A sum of squares for the XXZ model on a star with four arms

Each site has a spin ½ with Pauli matrices X, Y, Z, and a string is a product of these. Enclose the lowest eigenvalue E₀ of
  H = 3X₁X₂ + 3Y₁Y₂ + 3X₁X₃ + 3Y₁Y₃ + 3X₁X₄ + 3Y₁Y₄ + 3X₁X₅ + 3Y₁Y₅ + Z₁Z₂ + Z₁Z₃ + Z₁Z₄ + Z₁Z₅

Bounds are rounded outwards (lower ones down, upper ones up). Percentages come from the rounded numbers as printed.

Giving each term its own lowest eigenvalue, E₀ ≥ −28. The aim is to write the energy as a constant plus squares A†A, whose means cannot be negative. H is unchanged by the site permutations (2 3 4 5) and (2 3). Average the ground state over the group that these generate, and write ≃ between operators that then have equal means. Then H ≃ 12X₁X₂ + 12Y₁Y₂ + 4Z₁Z₂. In A†A, two strings with real coefficients leave a cross term only if they commute, and a relative factor i reverses that. Take
  A₁ = 8 + 4X₁X₃ + 8Y₁Y₄ + 4X₁X₅ − 5Z₁Z₂ − 4iY₁Z₂X₃ + 3iY₁X₂Z₄ + 6iX₁Z₂Y₄ − 2iY₁Z₂X₅
    A₁†A₁ = 250 + 104X₁X₃ + 188Y₁Y₄ + 84X₁X₅ + 64Z₁Z₂ + 48X₃X₅ − 24Z₁X₂X₃Z₄ + 48Z₁Z₂X₃X₅ − 48X₂X₄ − 24Z₁X₂Z₄X₅ ≃ 250 + 188X₁X₂ + 188Y₁Y₂ + 64Z₁Z₂
Let W = A₁†A₁, and compare it with the energy term by term:
operator | coefficient in W | in 16H
X₁X₂ | 188 | 192
Y₁Y₂ | 188 | 192
Z₁Z₂ | 64 | 64
1 | 250 | 0
So 16H ≃ W − 250 + 4X₁X₂ + 4Y₁Y₂. As ⟨W⟩ ≥ 0 and no string's mean exceeds 1 in size, E₀ ≥ (−250 − 4 − 4)/16 = −129/8 = −16.125.

For an upper bound, start from the uniform mixture with Y₁Y₂ = Y₁Y₃ = Y₁Y₄ = Y₁Y₅ = −1. With c = cos θ and s = sin θ, U = exp(iθG/2) has U†PU = cP + i·sPG if P anticommutes with G. Apply U in turn for
  G = Z₁X₄Y₅, c₁ = 12/13, s₁ = 5/13
  G = Z₁X₃Y₄, c₂ = 12/13, s₂ = 5/13
  G = X₁Z₂Y₅, c₃ = 12/13, s₃ = −5/13
  G = X₁Y₃Z₅, c₄ = 12/13, s₄ = −5/13
Only products of the fixed strings have nonzero means in the starting state, so ⟨X₁X₂⟩ = s₃ = −5/13, ⟨Y₁Y₂⟩ = −c₁c₂c₄ = −1728/2197, ⟨X₁X₃⟩ = −s₂c₄ = −60/169, ⟨Y₁Y₃⟩ = −c₁c₃c₄ = −1728/2197, ⟨X₁X₄⟩ = −s₁ = −5/13, ⟨Y₁Y₄⟩ = −c₂c₃c₄ = −1728/2197, ⟨X₁X₅⟩ = c₂s₄ = −60/169, ⟨Y₁Y₅⟩ = −c₁c₂c₃ = −1728/2197, ⟨Z₁Z₂⟩ = c₁c₂s₃c₄ = −8640/28561, ⟨Z₁Z₃⟩ = −c₁s₂c₃ = −720/2197, ⟨Z₁Z₄⟩ = −s₁c₂c₃c₄ = −8640/28561, ⟨Z₁Z₅⟩ = c₁c₃s₄ = −720/2197. This gives ⟨H⟩ = 3·(−5/13) + 3·(−1728/2197) + 3·(−60/169) + 3·(−1728/2197) + 3·(−5/13) + 3·(−1728/2197) + 3·(−60/169) + 3·(−1728/2197) − 8640/28561 − 720/2197 − 8640/28561 − 720/2197 ≤ −15.1366.

Hence −16.125 ≤ E₀ ≤ −15.1366, a gap of 6.5% of the trial energy's depth below the spectrum's mean (at 0). Numerically (uncertified) E₀ ≈ −15.7309, so the upper bound has 60% of the slack.